Proving the ground-state spin of a seven-site cluster with 13 bonds as a site energy varies

The seven sites have one orbital each, and the 13 bonds are 1–2–3–4–5–6, 1–3, 1–4, 2–4, 2–5, 2–6, 2–7, 3–7 and 4–6. The Hamiltonian is H = −t Σ hᵢⱼ + U Σ nᵢ↑nᵢ↓ + V Σ (nᵢ − 1)(nⱼ − 1), where hᵢⱼ = Σσ (c†ᵢσ cⱼσ + h.c.) hops along a bond. Here t = 1, U = 4 and V = 2 on the bonds, so energies are in units of t.

Let H(λ) be this Hamiltonian with the energy of site 7 lowered by λ. E(S) is the finite model's lowest energy with eight electrons and total spin S. Which spin is lowest at each point of 0 ≤ λ ≤ 2?

Lower bounds are rounded down, intervals where the spin is proved are rounded inwards, and those that contain a crossing outwards. Percentages come from the printed intervals.

Values on a grid prove nothing in between, but each E is a minimum of functions linear in λ, and so is concave. It therefore lies above the chord through any two lower bounds, between their points, and below the straight line ⟨H(λ)⟩ of any one trial state, whose slope is that state's occupation of the shifted sites, with a minus sign. The lower bounds below come from verified Cholesky factorizations (the numbers of multiplets are 490 for S = 0 and 588 for S = 1; 1.9 s in all), and the lines from the lowest state at each point, rounded upwards.

λ | E(0) ≥ | line above E(0) | E(1) ≥ | line above E(1) | other spins ≥
0 | −3.8498 | −3.8497 − 1.4599λ | −3.8280 | −3.8279 − 1.4818λ | −2.3160
0.5 | −4.6053 | −3.825 − 1.5604λ | −4.5954 | −3.8027 − 1.585λ | −2.9588
0.8 | −5.0818 | −3.7898 − 1.6148λ | −5.0792 | −3.7677 − 1.6392λ | −3.3822
0.9 | −5.2441 | −3.7754 − 1.6317λ | −5.2439 | −3.7535 − 1.6558λ | −3.5302
1 | −5.4081 | −3.7599 − 1.6481λ | −5.4103 | −3.7384 − 1.6718λ | −3.6816
1.2 | −5.7408 | −3.7261 − 1.6788λ | −5.7477 | −3.7058 − 1.7015λ | −3.9941
1.5 | −6.2509 | −3.6704 − 1.7202λ | −6.2642 | −3.6527 − 1.7409λ | −4.4848
2 | −7.1258 | −3.5712 − 1.7772λ | −7.1486 | −3.5601 − 1.7941λ | −5.3487

The lines above E(1) from λ = 1.5 and 2 meet at λ ≈ 1.7406, at a height of −6.6829. The nearest rival chord, under E(0), is at −6.6719 there and clears both ends too, so S = 1 on that whole interval. Between λ = 1 and 0.9, the chord under E(0) minus the line −3.7384 − 1.6718λ above E(1) goes from 0.0021 to −0.00108, which gives S = 1 from 1 down to 0.934. The points were chosen one at a time, each near the middle of a long stretch that was still open. Using every interval's chords and the lines from its two ends, they decide this much:

point added | proved | share of the range left open
0 and 2 | S = 0 on (0, 0.1); S = 1 on (1.86, 2) | 88%
1 | S = 0 on (0, 0.17); S = 1 on (0.99, 1.04) and (1.71, 2) | 75%
0.5 | S = 0 on (0, 0.64); S = 1 on (0.97, 1.04) and (1.71, 2) | 50%
1.5 | S = 0 on (0, 0.64); S = 1 on (0.97, 1.15) and (1.27, 2) | 23%
0.8 | S = 0 on (0, 0.85); S = 1 on (0.95, 1.15) and (1.27, 2) | 11%
1.2 | S = 0 on (0, 0.85); S = 1 on (0.95, 2) | 5.0%
0.9 | S = 0 on (0, 0.9); S = 1 on (0.925, 2) | 1.3%

The singlet and the triplet cross somewhere in 0.900 ≤ λ ≤ 0.925. At λ = 0.9 their lines' slopes are −1.6317 and −1.6558, so raising λ favours the triplet.